LiH³⁺ at a bond length of 0.4: bounding the mean square distance from the axis from both sides by a moment bootstrap

An electron moves around two fixed nuclei on the z axis: A, of charge 3, at z = −0.2, and B, of charge 1, at z = 0.2. Its distances are a from A and b from B. E is the ground-state energy. In atomic units, without the constant Coulomb energy between A and B,
  H = −∇²/2 + V, with V = −3/a − 1/b.
Take it as known from a trial state that E ≤ −6.66863. The trial state's other means are not bounds, however. The task is to bound the mean square distance from the axis in the exact state, without a basis set.

Use the prolate spheroidal coordinates λ = 5(a + b)/2 and μ = 5(a − b)/2, and let p = λ² − μ², so that λ ≥ 1, −1 ≤ μ ≤ 1 and V = 10μ/p − 20λ/p. The lowest state is unique and has no nodes, so it is a function of λ and μ. With Δ = ∇²,
  |∇λ|² = 25(λ² − 1)/p, |∇μ|² = 25(1 − μ²)/p, ∇λ·∇μ = 0, Δλ = 50λ/p, Δμ = −50μ/p.
The quantity to bound is the mean of O = −1/25 + λ²/25 + μ²/25 − λ²μ²/25. In the trial state, which comes from a large variational calculation, this mean is about 0.168 (computed).

Let ψ be the lowest state, ⟨X⟩ the mean of X with weight |ψ|², and g = ∇ ln ψ. For any function f, ⟨f(H − E)⟩ = 0, which after integrating by parts reads
  ⟨f|g|²/2 + f(V − E) − Δf/4⟩ = 0.
For any vector field Y, integrating by parts gives
  ⟨Y·g + div Y/2⟩ = 0,
where div(h∇v) = ∇h·∇v + hΔv. Here Y and ∇f must stay bounded near the charges, have no jumps, and grow at most like a power, so that no boundary term is left. The bootstrap keeps a few of these identities, forgets that they come from a wave function, and allows any probability distribution of the configuration and of g that satisfies them. The bound is the most extreme mean of any allowed distribution. An identity that this distribution already satisfies can't improve it alone. One that it violates may not either, if other distributions tie with it. To prove a bound, add the identities with multipliers, so that f and Y become sums. Completing the square in g gives
  ⟨f(V − E) − Δf/4 + div Y/2 − |Y|²/(2f)⟩ ≤ 0, provided that f ≥ 0.
As f ≥ 0, this stays true with E raised to −6.66863. Call the function in these brackets U. Then if O + U ≥ C everywhere, ⟨O⟩ ≥ C, and if O − U ≤ C everywhere, ⟨O⟩ ≤ C. “Proved” means that this was verified rigorously for all configurations by Bernstein subdivision. Proved bounds are rounded outwards. Limits are for ε → 0⁺, and a vanishing probability can still add to a mean that is large there. The distributions are rounded, so they meet even the kept identities only to within about 3% of their terms.

Each round scans a list of 26 simple identities for single additions, taking each f with its matching Y. It also looks for groups, by adding all the identities up to some degree and, if they gain, dropping the least useful in turn. It sets aside additions that gain too little, are numerically doubtful, or would bring more than 6 new identities or 14 in all. Of the rest it keeps the one with the largest estimate of ln(old gap/new gap)/(n + 1), even if another has a better bound. Here n is the number of identities added, and the gap is to the trial state's mean of O. Any other additions shown are picked afterwards, and only if their bounds are worse and don't nearly tie. The tests on the distributions also come afterwards, and play no part in the choice.

First the lower bound. Start with (1) and (2):
  (1) f = 1: ⟨|g|²⟩/2 + 10⟨μ/p⟩ − 20⟨λ/p⟩ − E = 0.
  (2) Y = ∇λ: ⟨∇λ·g⟩ + 25⟨λ/p⟩ = 0.
These alone give nothing beyond the range of O itself (computed).

Round 1. Some of the candidate identities:
  (3) Y = ∇μ: ⟨∇μ·g⟩ − 25⟨μ/p⟩ = 0.
  (4) Y = μ∇μ: ⟨μ∇μ·g⟩ + 25⟨1/p⟩/2 − 75⟨μ²/p⟩/2 = 0.
  (5) Y = μ²∇λ: ⟨μ²∇λ·g⟩ + 25⟨λμ²/p⟩ = 0.
  (6) Y = μ²∇μ: ⟨μ²∇μ·g⟩ + 25⟨μ/p⟩ − 50⟨μ³/p⟩ = 0.
  (7) f = μ: ⟨μ|g|²⟩/2 + 25⟨μ/p⟩/2 − 20⟨λμ/p⟩ + 10⟨μ²/p⟩ − E⟨μ⟩ = 0.
  (8) Y = μ∇λ: ⟨μ∇λ·g⟩ + 25⟨λμ/p⟩ = 0.
  (9) f = λ: ⟨λ|g|²⟩/2 − 25⟨λ/p⟩/2 − 20⟨λ²/p⟩ + 10⟨λμ/p⟩ − E⟨λ⟩ = 0.
  (10) Y = λ∇λ: ⟨λ∇λ·g⟩ + 75⟨λ²/p⟩/2 − 25⟨1/p⟩/2 = 0.
Adding identities to those kept so far would give (computed):
  (3), (4), (5) and (6): ⟨O⟩ ≥ 0.052
  (7) and (8): no gain (meaning under about 1% of what is left to gain)
  (9) and (10): no gain
  (3): no gain
  (4): no gain
Keep (3), (4), (5) and (6). Leaving one of them out would give, for example (computed):
  (3), (4) and (5) alone: ⟨O⟩ ≥ 0.043
  (3), (4) and (6) alone: ⟨O⟩ ≥ 0.005
With f = 0.102 and Y = (0.085 − 0.02μ²)∇λ + (0.045 − 0.02μ − 0.004μ²)∇μ, ⟨O⟩ ≥ 0.049 is proved.
The allowed distribution with the smallest ⟨O⟩ is about this one (computed), which no wave function has:
  probability 0.641 at λ = 1.77, μ = −0.23 (0.31 from A), with g = −0.823∇λ − 0.484∇μ
  probability 0.26 at λ = 2.06, μ = −1 (on the axis, 0.21 from A), with g = −0.637∇λ − 0.598∇μ
  probability 0.099 at λ = 2.05, μ = 1 (on the axis, 0.21 from B), with g = −0.637∇λ − 0.206∇μ

Round 2. Some of the candidate identities, tested on this distribution with E = −6.66863:
  (9) as above.
    Here the left side is 11.4 − 7.5 − 22.4 − 1.9 + 12.5 ≈ −7.9.
  (11) Y = λ∇μ: ⟨λ∇μ·g⟩ − 25⟨λμ/p⟩ = 0.
    Here the left side is −4.22 + 4.66 ≈ 0.44.
  (12) Y = λμ∇μ: ⟨λμ∇μ·g⟩ + 25⟨λ/p⟩/2 − 75⟨λμ²/p⟩/2 = 0.
    Here the left side is 0.97 + 7.46 − 9.30 ≈ −0.87.
  (13) f = λ²: ⟨λ²|g|²⟩/2 + 25⟨1/p⟩/2 − 75⟨λ²/p⟩/2 − 20⟨λ³/p⟩ + 10⟨λ²μ/p⟩ − E⟨λ²⟩ = 0.
    Here the left side is 21.3 + 4.0 − 42.1 − 42.4 − 3.6 + 23.5 ≈ −39.3.
  (7) as above.
    Here the left side is −1.81 − 1.21 + 3.73 + 1.22 − 2.06 ≈ −0.13.
  (8) as above.
    Here the left side is 4.66 − 4.66 ≈ 0.00.
Adding identities to those kept so far would give (computed):
  (7) and (8): no gain
  (9), (11), (12) and (13): ⟨O⟩ ≥ 0.103
  (8): no gain
Keep (9), (11), (12) and (13). Leaving one of them out would give, for example (computed):
  (9), (11) and (12) alone: ⟨O⟩ ≥ 0.055
  (9), (11) and (13) alone: ⟨O⟩ ≥ 0.081
With f = 0.9415 − 0.043λ + 0.004λ² and Y = (0.627 − 0.061μ²)∇λ + (0.41 − 0.02λ − 0.175μ + 0.03λμ − 0.026μ²)∇μ, ⟨O⟩ ≥ 0.101 is proved.
The allowed distribution with the smallest ⟨O⟩ is about this one (computed), which no wave function has:
  probability 0.517 at λ = 2.41, μ = 0.04 (0.47 from B), with g = −0.728∇λ − 0.415∇μ
  probability 0.19 at λ = 1.26, μ = −0.4 (0.17 from A), with g = −0.691∇λ − 0.487∇μ
  probability 0.18 at λ = 4.8, μ = −1 (on the axis, 0.76 from A), with g = −0.684∇λ − 0.386∇μ
  probability 0.093 at λ = 1.57, μ = −1 (on the axis, 0.11 from A), with g = −0.64∇λ − 0.544∇μ
  probability 0.02 at λ = 1.3, μ = 1 (on the axis, 0.060 from B), with g = −0.634∇λ − 0.249∇μ

Round 3. Some of the candidate identities, tested on this distribution with E = −6.66863:
  (7) as above.
    Here the left side is −1.63 − 1.15 + 3.19 + 1.22 − 2.06 ≈ −0.43.
  (8) as above.
    Here the left side is 4.48 − 3.99 ≈ 0.49.
  (14) Y = λμ²∇λ: ⟨λμ²∇λ·g⟩ + 75⟨λ²μ²/p⟩/2 − 25⟨μ²/p⟩/2 = 0.
    Here the left side is −17.8 + 16.1 − 1.5 ≈ −3.2.
  (10) as above.
    Here the left side is −38.0 + 42.1 − 4.0 ≈ 0.1.
  (15) Y = λμ∇λ: ⟨λμ∇λ·g⟩ + 75⟨λ²μ/p⟩/2 − 25⟨μ/p⟩/2 = 0.
    Here the left side is 16.6 − 13.5 + 1.2 ≈ 4.3.
Adding identities to those kept so far would give (computed):
  (7) and (8): ⟨O⟩ ≥ 0.107
  (8): ⟨O⟩ ≥ 0.105
  (14): ⟨O⟩ ≥ 0.144
  (10): no gain
  (15): ⟨O⟩ ≥ 0.107
Keep (14). With f = 0.6154 − 0.034λ + 0.0009λ² and Y = (0.3902 + 0.0097μ² − 0.017λμ²)∇λ + (0.258 − 0.01λ − 0.054μ − 0.017λμ − 0.017μ²)∇μ, ⟨O⟩ ≥ 0.143 is proved.
One more round was tried, but did not end in a better proved bound.

Now the upper bound. Start with (1) and (2).
No bound is found with these alone, so the search first adds (16) and (17):
  (16) f = λ³: ⟨λ³|g|²⟩/2 + 75⟨λ/p⟩/2 − 75⟨λ³/p⟩ − 20⟨λ⁴/p⟩ + 10⟨λ³μ/p⟩ − E⟨λ³⟩ = 0.
  (17) Y = λ³∇λ: ⟨λ³∇λ·g⟩ + 125⟨λ⁴/p⟩/2 − 75⟨λ²/p⟩/2 = 0.
With f = 0.0028λ³ − 0.001 and Y = (0.005 + 0.002λ³)∇λ, ⟨O⟩ ≤ 0.36 is proved.
The allowed distribution with the largest ⟨O⟩ is about this one (computed), which no wave function has:
  probability 0.8 at λ = 3.47, μ = −0.12 (0.67 from A), with g = −0.764∇λ
  probability 0.2 at λ = 1.12, μ = −1 (on the axis, 0.024 from A), with g = −2.66∇λ

Round 1. Some of the candidate identities, tested on this distribution with E = −6.66863:
  (5) as above.
    Here the left side is −13.5 + 22.1 ≈ 8.6.
  (7) as above.
    Here the left side is −18.3 − 9.9 + 18.2 + 7.9 − 2.0 ≈ −4.1.
  (8) as above.
    Here the left side is 15.0 − 22.7 ≈ −7.7.
  (9) as above.
    Here the left side is 38.4 − 13.9 − 35.7 − 9.1 + 20.0 ≈ −0.3.
  (10) as above.
    Here the left side is −63.6 + 67.0 − 10.7 ≈ −7.3.
  (3) as above.
    Here the left side is 0 + 19.9 ≈ 19.9.
Adding identities to those kept so far would give (computed):
  (5): ⟨O⟩ ≤ 0.271
  (7) and (8): ⟨O⟩ ≤ 0.343
  (9) and (10): ⟨O⟩ ≤ 0.319
  (8): ⟨O⟩ ≤ 0.344
  (3): ⟨O⟩ ≤ 0.336
Keep (5). With f = 0.001 + 0.0021λ³ and Y = (−0.007 + 0.013μ² + 0.0015λ³)∇λ, ⟨O⟩ ≤ 0.275 is proved.

Round 2. Adding identities to those kept so far would give (computed):
  (9) and (10): ⟨O⟩ ≤ 0.264
  (10): ⟨O⟩ ≤ 0.270
  (11): ⟨O⟩ ≤ 0.239
Keep (11). With f = 0.0268 + 0.00232λ³ and Y = (0.01 + 0.018μ² + 0.00169λ³)∇λ + 0.009λ∇μ, ⟨O⟩ ≤ 0.242 is proved.
The allowed distribution with the largest ⟨O⟩ is about this one (computed), which no wave function has:
  probability 0.6 at λ = 3.33, μ = −0.08 (0.65 from A), with g = −0.645∇λ − 0.266∇μ
  probability 0.17 at λ = 1, μ = −0.46 (between A and B, 0.11 from A), with g = −0.532∇λ − 0.309∇μ
  probability 0.12 at λ = 1.82, μ = 1 (on the axis, 0.16 from B), with g = −0.936∇λ − 0.402∇μ
  probability 0.11 at λ = 1.9, μ = −1 (on the axis, 0.18 from A), with g = −0.927∇λ − 0.4∇μ
  probability 5.3ε³ at λ = 1/ε + 1, μ = 1 (far away, on the axis, on the side of B), with g = −0.728∇λ

Round 3. Some of the candidate identities, tested on this distribution with E = −6.66863:
  (3) as above.
    Here the left side is −1.67 + 2.34 ≈ 0.67.
  (4) as above.
    Here the left side is 0.63 + 4.55 − 5.25 ≈ −0.07.
  (18) f = μ²: ⟨μ²|g|²⟩/2 − 25⟨1/p⟩/2 + 75⟨μ²/p⟩/2 − 20⟨λμ²/p⟩ + 10⟨μ³/p⟩ − E⟨μ²⟩ = 0.
    Here the left side is 2.56 − 4.55 + 5.25 − 4.43 − 0.11 + 1.80 ≈ 0.52.
  (6) as above.
    Here the left side is −0.28 − 2.34 + 0.56 ≈ −2.06.
  (9) as above.
    Here the left side is 14.5 − 7.1 − 22.8 − 1.0 + 17.3 ≈ 0.9.
  (10) as above.
    Here the left side is −39.3 + 42.8 − 4.5 ≈ −1.0.
Adding identities to those kept so far would give (computed):
  (3), (4), (6) and (18): ⟨O⟩ ≤ 0.217
  (9) and (10): ⟨O⟩ ≤ 0.238
  (3): ⟨O⟩ ≤ 0.237
  (10): no gain
Keep (3), (4), (6) and (18). Leaving one of them out would give, for example (computed):
  (3), (4) and (6) alone: ⟨O⟩ ≤ 0.223
  (3), (4) and (18) alone: ⟨O⟩ ≤ 0.225
With f = 0.174 − 0.025μ² + 0.00206λ³ and Y = (0.1095 + 0.006μ² + 0.0015λ³)∇λ + (0.06 + 0.01λ − 0.04μ − 0.014μ²)∇μ, ⟨O⟩ ≤ 0.219 is proved.
The allowed distribution with the largest ⟨O⟩ is about this one (computed), which no wave function has:
  probability 0.309 at λ = 4.11, μ = −0.05 (0.81 from A), with g = −0.674∇λ − 0.325∇μ
  probability 0.28 at λ = 1.36, μ = −0.43 (0.19 from A), with g = −0.655∇λ − 0.505∇μ
  probability 0.19 at λ = 2.05, μ = −1 (on the axis, 0.21 from A), with g = −0.77∇λ − 0.639∇μ
  probability 0.18 at λ = 1.78, μ = 0.53 (0.25 from B), with g = −0.67∇λ − 0.295∇μ
  probability 0.041 at λ = 2.04, μ = 1 (on the axis, 0.21 from B), with g = −0.77∇λ − 0.16∇μ
  probability 2.3ε³ at λ = 1/ε + 1, μ = 1 (far away, on the axis, on the side of B), with g = −0.728∇λ

Round 4. Some of the candidate identities, tested on this distribution with E = −6.66863:
  (10) as above.
    Here the left side is −36.5 + 42.0 − 4.0 ≈ 1.5.
  (19) f = λμ²: ⟨λμ²|g|²⟩/2 − 25⟨λ/p⟩/2 + 25⟨λμ²/p⟩ − 20⟨λ²μ²/p⟩ + 10⟨λμ³/p⟩ − E⟨λμ²⟩ = 0.
    Here the left side is 4.23 − 7.04 + 5.54 − 8.34 − 0.97 + 4.25 ≈ −2.33.
  (14) as above.
    Here the left side is −10.9 + 15.6 − 1.5 ≈ 3.2.
  (13) as above.
    Here the left side is 40.3 + 4.0 − 42.0 − 53.3 − 2.4 + 48.5 ≈ −4.9.
  (20) Y = λ²∇λ: ⟨λ²∇λ·g⟩ + 50⟨λ³/p⟩ − 25⟨λ/p⟩ = 0.
    Here the left side is −113 + 133 − 14 ≈ 6.
  (7) as above.
    Here the left side is −1.28 − 1.08 + 2.77 + 1.21 − 1.26 ≈ 0.36.
  (8) as above.
    Here the left side is 2.92 − 3.46 ≈ −0.54.
Adding identities to those kept so far would give (computed):
  (10): ⟨O⟩ ≤ 0.214
  (14) and (19): ⟨O⟩ ≤ 0.186
  (13) and (20): ⟨O⟩ ≤ 0.211
  (14): ⟨O⟩ ≤ 0.197
  (7) and (8): ⟨O⟩ ≤ 0.215
Keep (14) and (19). With f = 0.3934 + 0.01μ² + 0.00193λ³ − 0.02λμ² and Y = (0.2646 − 0.007μ² + 0.0014λ³ − 0.001λμ²)∇λ + (0.164 + 0.0024λ − 0.057μ − 0.016μ²)∇μ, ⟨O⟩ ≤ 0.1872 is proved.

Together, 0.143 ≤ ⟨O⟩ ≤ 0.1872.